Intermediate Hamiltonians for a charge screened by an exponential cloud

In the continuum in three dimensions, H = −½∇² + V(r) in atomic units, with V(r) = −(1/r + 0.005)e^(−0.01r). Bound the lowest level E with ℓ = 2 and with ℓ = 3, by splitting off a solvable Coulomb Hamiltonian H₀ and projecting the rest on N functions. Errors, in brackets, are relative to the binding energy.

Bounds are rounded outwards (lower ones down, upper ones up), and the Sturmians' κ and Z in the safe direction. Errors come from the printed numbers; those marked "under" are worst cases, rounded up.

Write H = H₀ + W with W > 0. By Cauchy–Schwarz, W ≥ Σ|i⟩(B⁻¹)ᵢⱼ⟨j| for any N functions, where Bᵢⱼ = ⟨i|1/W|j⟩. Bazley takes H₀'s lowest eigenstates, so the levels are bounded below by those of an N×N matrix, but capped at the first level of H₀ that is left out. Ritz's upper bound uses ⟨i|W|j⟩ in place of B⁻¹. Integrals and eigenvalues are enclosed in interval arithmetic, and errors are measured from the middle of a validated node count's interval. The tables give that matrix's lowest eigenvalue, the cap, and the resulting bounds.

For ℓ = 2, −0.0505653797 < E < −0.0505653796, and the next level is between −0.02628701 and −0.02628700. The base potential −1/r leaves W = 1/r + (−1/r − 0.005)e^(−0.01r). H₀'s levels begin −1/18, −1/32 and −0.02, and its first two reduced radial functions are r³e^(−r/3) and (1 − r/12)r³e^(−r/4). In the first, ⟨1/W⟩ ≈ 200.394090833, whose inverse 0.004990167104 replaces ⟨W⟩ ≈ 0.004990178. For N = 2, with normalized functions, B ≈ [[200.3940908, −0.278053798], [−0.278053798, 201.4939539]] and B⁻¹ ≈ [[0.00499017666, 6.88624917×10⁻⁶], [6.88624917×10⁻⁶, 0.00496293757]].
N | matrix's lowest | cap | lower | Ritz | lower, next level
1 | −0.05056538845 | −1/32 | −0.0505653885 (0.000018%) | −0.0505653775 (4.3×10⁻⁶%) | −0.0313 (19%)
2 | −0.05056538085 | −0.02 | −0.0505653809 (2.5×10⁻⁶%) | −0.05056537952 (under 4×10⁻⁷%) | −0.026287061 (0.00021%)
3 | −0.050565380184 | −1/72 | −0.05056538019 (1.1×10⁻⁶%) | −0.05056537963 (under 2×10⁻⁷%) | −0.0262870127 (under 0.00005%)

Bound Coulomb states are not complete, but the Sturmians Sₙ, which are r³ e^(−κr) times Laguerre polynomials orthonormal in the weight 1/r, are. With a base −Z/r, they make H₀ + ½κ² diagonal, with entries κ(n + 3) − Z for n = 0, 1, …. Projecting W on Sₙ/r then proves E ≥ −½κ² if that diagonal plus B⁻¹ is positive, and no omitted entry is negative. Any Z ≥ 1 keeps W positive, and Z is taken about as large as the omitted entries allow. The Ritz column uses its own κ, at which −½κ² is its result. For N = 1, κ = 0.3180145 and Z = 1.27 give the entries −0.3159565 and 0.002058, and B⁻¹ ≈ 0.3159565089 lifts the first to 8.9×10⁻⁹. For N = 2, κ = 0.3180106295 and Z = 1.59 give the entries −0.6359681115, −0.317957482 and 0.0000531475. Then B ≈ [[1.571080958757, 0.04616256521024], [0.04616256521024, 1.536693430897]], and the sum [[0.001098638922, −0.01913760729], [−0.01913760729, 0.3333653004]] has determinant 8.1×10⁻¹¹.
N | κ | Z | lower | Sturmian Ritz | time
1 | 0.3180145 | 1.27 | −0.0505667 (0.0026%) | −0.05044 (0.25%) | 80 ms
2 | 0.3180106295 | 1.59 | −0.05056538024 (1.2×10⁻⁶%) | −0.05056486 (0.0010%) | 0.2 s
From below, these Sturmians don't beat the best result with three bound states.

For ℓ = 3, −0.0262769502 < E < −0.0262769501, and the next level is between −0.01507798 and −0.01507796. With the base −1/r, H₀'s levels begin −1/32, −0.02 and −1/72, and its first two reduced radial functions are r⁴e^(−r/4) and (1 − r/20)r⁴e^(−r/5). In the first, ⟨1/W⟩ ≈ 201.08526, whose inverse 0.004973015 replaces ⟨W⟩ ≈ 0.0049730755. For N = 2, with normalized functions, B ≈ [[201.085256873, −0.669689024], [−0.669689024, 203.174929640]] and B⁻¹ ≈ [[0.004973069597, 0.00001639183599], [0.00001639183599, 0.004921921121]].
N | matrix's lowest | cap | lower | Ritz | lower, next level
1 | −0.0262769850 | −0.02 | −0.026276985 (0.00013%) | −0.026276924 (0.00010%) | −0.0200 (33%)
2 | −0.02627695440 | −1/72 | −0.0262769544 (0.000016%) | −0.0262769486 (5.9×10⁻⁶%) | −0.015078055 (0.00056%)
3 | −0.02627695170 | −1/98 | −0.0262769517 (5.9×10⁻⁶%) | −0.02627694972 (1.6×10⁻⁶%) | −0.015077991 (under 0.0003%)

With Sturmians, the entries are κ(n + 4) − Z. For N = 1, κ = 0.229291 and Z = 1.14 give the entries −0.222836 and 0.006455, and B⁻¹ ≈ 0.2228388 lifts the first to 2.8×10⁻⁶. For N = 2, κ = 0.22924666 and Z = 1.37 give the entries −0.45301336, −0.2237667 and 0.00547996. Then B ≈ [[2.199010728, 0.1406996764], [0.1406996764, 2.120477147]], and the sum [[0.0036754378, −0.030302598], [−0.030302598, 0.24983594]] has determinant 9.0×10⁻⁹.
N | κ | Z | lower | Sturmian Ritz | time
1 | 0.229291 | 1.14 | −0.026288 (0.042%) | −0.02603 (0.94%) | 90 ms
2 | 0.22924666 | 1.37 | −0.026277016 (0.00025%) | −0.0262729 (0.015%) | 0.2 s
From below, these Sturmians don't beat the best result with three bound states.